CH₂⁷⁺ as an obtuse triangle, lowest π state: a lower bound from the local energy, built term by term

An electron moves around these fixed nuclei, with positions (x, y, z) in bohr:
  1: charge 6 at (−0.003, 0.001, 0)
  2: charge 1 at (0.251, 0.545, 0)
  3: charge 1 at (0.314, −0.679, 0)
E is the lowest level that is odd in z. In atomic units, without the constant repulsion between the nuclei, H = −∇²/2 + V, where V is the sum over the nuclei of −(charge)/(distance from the nucleus). The lowest such state is χ = z times a positive function, as it has no nodes beyond those that its symmetry forces. Since ∇²χ = 0, ∇²(χf) = χΔf, where Δf = ∇²f + 2∇χ·∇f/χ.
A variational calculation with many Gaussians gives E ≈ −6.717 (computed). The task is to prove a lower bound without a basis set.

Terms that are alike share a coefficient, and are written as sums:
  Σ is over all the nuclei
  Σ_A is over nucleus 1
  Σ_B is over nucleus 2
  Σ_C is over nucleus 3
  Σ_K is over the pair (1, 2), 0.60 apart
  Σ_L is over the pair (1, 3), 0.75 apart
  Σ_M is over the pair (2, 3), 1.2 apart
Inside a sum, a is the electron's distance from the first nucleus and b from the second. So |∇a| = 1 and Δa = 4/a, and c = ∇a·∇b is the cosine of the angle between the directions to the two nuclei. Also r² = x² + y² + z².

The local energy of φ = χ exp(−S) is
  W = Hφ/φ = V + ΔS/2 − |∇S|²/2.
For any state ψ of this symmetry, integration by parts gives ⟨ψ|H − W|ψ⟩ = ∫|∇ψ − ψ∇φ/φ|²/2 ≥ 0, so E ≥ inf W (Barta's inequality). Here S must be finite inside the region. It may have cusps, but no kink across a surface, which would add a delta function to W. W is concave in the coefficients of S, so optimizing them is a convex problem with one constraint for each configuration, and only a few constraints are active. Adding a multiple of f to S changes W at the rate Δf/2 − ∇S·∇f. It can raise the best bound by at most its coefficient times the sum of these rates, weighted by the active constraints' Lagrange multipliers. Limits are for ε → 0⁺. Where W diverges, the constraint is that its leading coefficient is not negative, and the rates are those of that coefficient. The rates use the printed coefficients. Multipliers and optimized values are only computed. The multipliers add up to 1, apart from those where W diverges, and negligible ones are left out. “Proved” means that W ≥ the bound was verified for all configurations by interval arithmetic on boxes, with 1/r as a coordinate far away, and with each pole bounded through its coefficient. Proved bounds are rounded down, and the gaps and their percentages come from the bounds and E as printed.

Start with S = α Σ_A(a) + β Σ_B(a) + γ Σ_C(a), a product of orbitals on all the nuclei. W's poles at the nuclei must not be negative, so α ≥ 3, β ≥ 1/2 and γ ≥ 1/2. But far away all the ∇a are parallel, so |∇S|² tends to at least 16, and the best bound is only −8. S needs each cusp only near its own nucleus.

Each new term comes from a scan of simple ones, with additive constants sized from the variational calculation. Every candidate in turn is added, with all the coefficients roughly optimized, and one is picked by how close its bound comes to the computed E, with a penalty for a long formula. The other candidates shown are sampled afterwards, favouring those that gain, but leaving out any that beat it or nearly tie. Pairs of the candidates shown are tried too, though some may be skipped. A pair is kept only if it looks clearly better than those tried that include the term picked and have no tiny coefficient. The search also tries dropping a term that it added earlier, or changing any additive constant in it. These tries are reported only when they are adopted.

Round 1. About 320 candidates are tried for a term δf, including these:
  f = Σ_M(1/(1 + ab)), Δf = Σ_M(−4a/(b(1 + ab)²) − 4b/(a(1 + ab)²) − 2c/(1 + ab)² + 2a²/(1 + ab)³ + 2b²/(1 + ab)³ + 4abc/(1 + ab)³).
  f = ln(1.5 Σ_A(exp(−6a)) + Σ_B(exp(−6a)) + Σ_C(exp(−6a))).
  f = ln(Σ(exp(−6a))), for which, with m for the sum, ∇m = Σ((−6 exp(−6a))∇a), Δm = Σ((36 − 24/a) exp(−6a)) and Δf = Δm/m − |∇m|²/m².
  f = ln(10 Σ_A(exp(−1.5a)) + Σ_B(exp(−1.5a)) + Σ_C(exp(−1.5a))).
  f = ln(5 Σ_A(exp(−2.5a)) + Σ_B(exp(−2.5a)) + Σ_C(exp(−2.5a))).
  f = ln(Σ(exp(−1.5a))), for which, with m for the sum, ∇m = Σ((−1.5 exp(−1.5a))∇a), Δm = Σ((2.25 − 6/a) exp(−1.5a)) and Δf = Δm/m − |∇m|²/m².
  f = Σ_L(1/(a + b)), Δf = Σ_L(−4/(a(a + b)²) − 4/(b(a + b)²) + 4(1 + c)/(a + b)³).
With all the coefficients optimized again:
  f | best δ | bound
  Σ_M(1/(1 + ab)) | −1.2 | −7.35
  ln(1.5 Σ_A(exp(−6a)) + Σ_B(exp(−6a)) + Σ_C(exp(−6a))) | −0.047 | −6.90
  ln(Σ(exp(−6a))) | −0.047 | −6.91
  ln(10 Σ_A(exp(−1.5a)) + Σ_B(exp(−1.5a)) + Σ_C(exp(−1.5a))) | −1.3 | −6.79
  ln(5 Σ_A(exp(−2.5a)) + Σ_B(exp(−2.5a)) + Σ_C(exp(−2.5a))) | −0.33 | −6.81
  ln(Σ(exp(−1.5a))) | −0.43 | −6.85
  Σ_L(1/(a + b)) | −0.15 | −7.68
Keep ln(10 Σ_A(exp(−1.5a)) + Σ_B(exp(−1.5a)) + Σ_C(exp(−1.5a))), so that S = α Σ_A(a) + β Σ_B(a) + γ Σ_C(a) + δ ln(10 Σ_A(exp(−1.5a)) + Σ_B(exp(−1.5a)) + Σ_C(exp(−1.5a))).
With δ = −1.3, γ = 0.135, β = 0.17 and α = 1.24, E ≥ −6.794 is proved, which leaves a gap of 0.077 to the computed E.
At the optimum, the active constraints are:
  (1) (−0.47, −0.22, 0), 0.52 from nucleus 1: multiplier 0.5
  (2) (0.73, 0.12, 0.05), 0.64 from nucleus 2: multiplier 0.37
  (3) (−0.3, 0.6, 0), 0.55 from nucleus 2: multiplier 0.13

Round 2. About 300 candidates are tried for a term ηf, including these:
  f = Σ_L(ln(a + b)), Δf = Σ_L(4/(a(a + b)) + 4/(b(a + b)) − 2(1 + c)/(a + b)²).
  f = Σ_M(ln(1 + (a − b)²)), Δf = Σ_M(8(a − b)/(a(1 + (a − b)²)) − 8(a − b)/(b(1 + (a − b)²)) + 4(1 − c)/(1 + (a − b)²) + 8(a − b)²(c − 1)/(1 + (a − b)²)²).
  f = ln(Σ(a)), for which, with m for the sum, ∇m = Σ((1)∇a), Δm = Σ(4/a) and Δf = Δm/m − |∇m|²/m².
  f = z²/(0.1 + r²)², Δf = 6/(0.1 + r²)² − 36z²/(0.1 + r²)³ + 24r²z²/(0.1 + r²)⁴.
  f = Σ_M((a − b)²), Δf = Σ_M(20 − 8a/b − 8b/a − 4c).
  f = z²/√(1 + r²), Δf = −9z²/((1 + r²)√(1 + r²)) + 3r²z²/((1 + r²)²√(1 + r²)) + 6/√(1 + r²).
  f = Σ_L((a − b)²/(a + b)²), Δf = Σ_L(8(a − b)/(a(a + b)²) − 8(a − b)/(b(a + b)²) + 4(1 − c)/(a + b)² − 8(a − b)²/(a(a + b)³) − 8(a − b)²/(b(a + b)³) + 12(1 + c)(a − b)²/(a + b)⁴).
With all the coefficients optimized again:
  f | rates at (1), (2), (3) | weighted sum | best η | bound
  Σ_L(ln(a + b)) | −0.27, −0.74, −1.5 | −0.60 | −0.042 | −6.773
  Σ_M(ln(1 + (a − b)²)) | 1.1, 1.7, −3.4 | 0.74 | no gain (meaning under about 1% of what is left to gain)
  ln(Σ(a)) | −0.73, −0.15, −0.76 | −0.52 | −0.11 | −6.746
  z²/(0.1 + r²)² | 22, 7.1, 9.9 | 15 | 0.00048 | −6.785
  Σ_M((a − b)²) | 1.1, 2.1, −5.1 | 0.66 | no gain
  z²/√(1 + r²) | 2.7, 2.4, 2.5 | 2.6 | 0.0049 | −6.784
  Σ_L((a − b)²/(a + b)²) | 0.59, 0.43, 0.089 | 0.47 | 0.012 | −6.786
Keep ln(Σ(a)), so that S = α Σ_A(a) + β Σ_B(a) + γ Σ_C(a) + δ ln(10 Σ_A(exp(−1.5a)) + Σ_B(exp(−1.5a)) + Σ_C(exp(−1.5a))) + η ln(Σ(a)).
With η = −0.11, δ = −1.2, γ = 0.19, β = 0.232 and α = 1.41, E ≥ −6.748 is proved, which leaves a gap of 0.031.
At the optimum, the active constraints are:
  (1) (−0.53, −0.2, 0), 0.56 from nucleus 1: multiplier 0.32
  (2) (−0.27, 0.88, 0), 0.62 from nucleus 2: multiplier 0.31
  (3) (0.42, −0.05, 0), 0.43 from nucleus 1: multiplier 0.24
  (4) (−0.55, −0.44, 0), 0.70 from nucleus 1: multiplier 0.13

Round 3. About 300 candidates are tried for a term ζf, including these:
  f = Σ_M(b/(0.5 + a)), Δf = Σ_M(4/(b(0.5 + a)) − 4b/(a(0.5 + a)²) − 2c/(0.5 + a)² + 2b/(0.5 + a)³).
  f = ln(Σ(exp(−6a))).
  f = z²/√(0.1 + r²), Δf = −9z²/((0.1 + r²)√(0.1 + r²)) + 3r²z²/((0.1 + r²)²√(0.1 + r²)) + 6/√(0.1 + r²).
  f = x/(0.5 + r²)², Δf = 24r²x/(0.5 + r²)⁴ − 28x/(0.5 + r²)³.
  f = Σ_M(1/(1 + ab)).
  f = 1/Σ(1/(0.3 + a)), for which, with m for the sum, ∇m = Σ((−1/(0.3 + a)²)∇a), Δm = Σ(2/(0.3 + a)³ − 4/(a(0.3 + a)²)) and Δf = 2|∇m|²/m³ − Δm/m².
  f = Σ_C(ln(0.5 + a²)), Δf = Σ_C(10/(0.5 + a²) − 4a²/(0.5 + a²)²).
With all the coefficients optimized again:
  f | rates at (1), (2), (3), (4) | weighted sum | best ζ | bound
  Σ_M(b/(0.5 + a)) | 0.51, −2.0, 2.8, 0.59 | 0.29 | 0.0051 | −6.7451
  ln(Σ(exp(−6a))) | 0.67, −0.061, −2.9, 5.3 | 0.19 | no gain
  z²/√(0.1 + r²) | 4.6, 3.1, 5.7, 3.9 | 4.3 | 0.0047 | −6.7324
  x/(0.5 + r²)² | 6.3, 0.024, −14, 1.9 | −1.1 | −0.0018 | −6.7450
  Σ_M(1/(1 + ab)) | 0.58, 0.54, −1.1, 0.56 | 0.16 | 0.026 | −6.7427
  1/Σ(1/(0.3 + a)) | −0.16, −0.21, 0.44, −0.26 | −0.045 | −0.064 | −6.7441
  Σ_C(ln(0.5 + a²)) | −0.43, −2.5, 4.4, −0.021 | 0.14 | 0.012 | −6.7450
Keep z²/√(0.1 + r²), so that S = α Σ_A(a) + β Σ_B(a) + γ Σ_C(a) + δ ln(10 Σ_A(exp(−1.5a)) + Σ_B(exp(−1.5a)) + Σ_C(exp(−1.5a))) + η ln(Σ(a)) + ζz²/√(0.1 + r²).
With ζ = 0.005, η = −0.114, δ = −1.18, γ = 0.192, β = 0.233 and α = 1.436, E ≥ −6.7329 is proved, which leaves a gap of 0.016.
At the optimum, the active constraints are:
  (1) (−0.17, −0.1, 0.65), 0.68 from nucleus 1: multiplier 0.643
  (2) (0, 1, 0), 0.52 from nucleus 2: multiplier 0.19
  (3) (0.36, −0.07, 0), 0.37 from nucleus 1: multiplier 0.16
  (4) (−0.08, −0.03, 0), 0.083 from nucleus 1: multiplier 0.007

Round 4. About 300 candidates are tried for a term κf, including these:
  f = Σ_M(a/(0.5 + b)), Δf = Σ_M(4/(a(0.5 + b)) − 4a/(b(0.5 + b)²) − 2c/(0.5 + b)² + 2a/(0.5 + b)³).
  f = Σ_K(a/(2 + b)), Δf = Σ_K(4/(a(2 + b)) − 4a/(b(2 + b)²) − 2c/(2 + b)² + 2a/(2 + b)³).
  f = Σ_L(ln(a² + b²)), Δf = Σ_L(20/(a² + b²) − 4a²/(a² + b²)² − 4b²/(a² + b²)² − 8abc/(a² + b²)²).
  f = Σ_M(1/(a² + b²)), Δf = Σ_M(−20/(a² + b²)² + 8a²/(a² + b²)³ + 8b²/(a² + b²)³ + 16abc/(a² + b²)³).
With all the coefficients optimized again:
  f | rates at (1), (2), (3), (4) | weighted sum | best κ | bound
  Σ_M(a/(0.5 + b)) | −0.22, 0.41, 1.3, 0.17 | 0.15 | 0.0081 | −6.7316
  Σ_K(a/(2 + b)) | −0.15, −0.76, 0.78, 7.7 | −0.062 | −0.091 | −6.7289
  Σ_L(ln(a² + b²)) | −1.61, −3.17, 12.7, 11.2 | 0.47 | 0.0012 | −6.7321
  Σ_M(1/(a² + b²)) | 1.3, 1.1, −15, −3.6 | −1.4 | −0.0038 | −6.7287
Keep Σ_M(1/(a² + b²)), so that S = α Σ_A(a) + β Σ_B(a) + γ Σ_C(a) + δ ln(10 Σ_A(exp(−1.5a)) + Σ_B(exp(−1.5a)) + Σ_C(exp(−1.5a))) + η ln(Σ(a)) + ζz²/√(0.1 + r²) + κ Σ_M(1/(a² + b²)).
With κ = −0.004, ζ = 0.003, η = −0.124, δ = −1.22, γ = 0.19, β = 0.23 and α = 1.388, E ≥ −6.7293 is proved, which leaves a gap of 0.012.
At the optimum, the active constraints are:
  (1) (−0.22, −0.28, 0.65), 0.74 from nucleus 1: multiplier 0.76
  (2) (0.41, 0.23, 0), 0.35 from nucleus 2: multiplier 0.17
  (3) (−0.2, 0.9, 0), 0.57 from nucleus 2: multiplier 0.05
  (4) (−0.09, −0.04, 0), 0.096 from nucleus 1: multiplier 0.02

Round 5. About 290 candidates are tried for a term νf, including these:
  f = (x³ − 3xy²)/(1 + r²)², Δf = −44x³/(1 + r²)³ + 132xy²/(1 + r²)³ + 24r²x³/(1 + r²)⁴ − 72r²xy²/(1 + r²)⁴.
  f = Σ_L((a − b)²/(a + b)²).
  f = ln(0.2 Σ_A(exp(−4a)) + Σ_B(exp(−4a)) + Σ_C(exp(−4a))).
  f = ln(Σ_A(exp(−1.5a)) + Σ_B(exp(−1.5a)) + 0.2 Σ_C(exp(−1.5a))).
  f = ln(Σ_A(exp(−2.5a)) + Σ_B(exp(−2.5a)) + 0.2 Σ_C(exp(−2.5a))).
With all the coefficients optimized again:
  f | rates at (1), (2), (3), (4) | weighted sum | best ν | bound
  (x³ − 3xy²)/(1 + r²)² | −0.31, −0.17, −2.0, 0.034 | −0.36 | −0.0022 | −6.7281
  Σ_L((a − b)²/(a + b)²) | 0.42, 0.38, 0.15, −48 | −0.57 | −0.0018 | −6.7282
  ln(0.2 Σ_A(exp(−4a)) + Σ_B(exp(−4a)) + Σ_C(exp(−4a))) | 4.05, −15.5, −1.91, −37.1 | −0.39 | −0.0039 | −6.7280
  ln(Σ_A(exp(−1.5a)) + Σ_B(exp(−1.5a)) + 0.2 Σ_C(exp(−1.5a))) | 1.35, −4.59, 0.283, −17.8 | −0.096 | −0.058 | −6.7252
  ln(Σ_A(exp(−2.5a)) + Σ_B(exp(−2.5a)) + 0.2 Σ_C(exp(−2.5a))) | 2.25, −7.45, 0.129, −34.5 | −0.24 | −0.019 | −6.7259
Keep ln(Σ_A(exp(−1.5a)) + Σ_B(exp(−1.5a)) + 0.2 Σ_C(exp(−1.5a))), so that S = α Σ_A(a) + β Σ_B(a) + γ Σ_C(a) + δ ln(10 Σ_A(exp(−1.5a)) + Σ_B(exp(−1.5a)) + Σ_C(exp(−1.5a))) + η ln(Σ(a)) + ζz²/√(0.1 + r²) + κ Σ_M(1/(a² + b²)) + ν ln(Σ_A(exp(−1.5a)) + Σ_B(exp(−1.5a)) + 0.2 Σ_C(exp(−1.5a))).
With ν = −0.06, κ = −0.007, ζ = 0.0025, η = −0.133, δ = −1.07, γ = 0.1962, β = 0.2105 and α = 1.543, E ≥ −6.7257 is proved, which leaves a gap of 0.0087.

In all, S = 1.543 Σ_A(a) + 0.2105 Σ_B(a) + 0.1962 Σ_C(a) − 1.07 ln(10 Σ_A(exp(−1.5a)) + Σ_B(exp(−1.5a)) + Σ_C(exp(−1.5a))) − 0.133 ln(Σ(a)) + 0.0025z²/√(0.1 + r²) − 0.007 Σ_M(1/(a² + b²)) − 0.06 ln(Σ_A(exp(−1.5a)) + Σ_B(exp(−1.5a)) + 0.2 Σ_C(exp(−1.5a)))
gives E ≥ −6.7257. The gap is 0.13% of the binding energy, −E.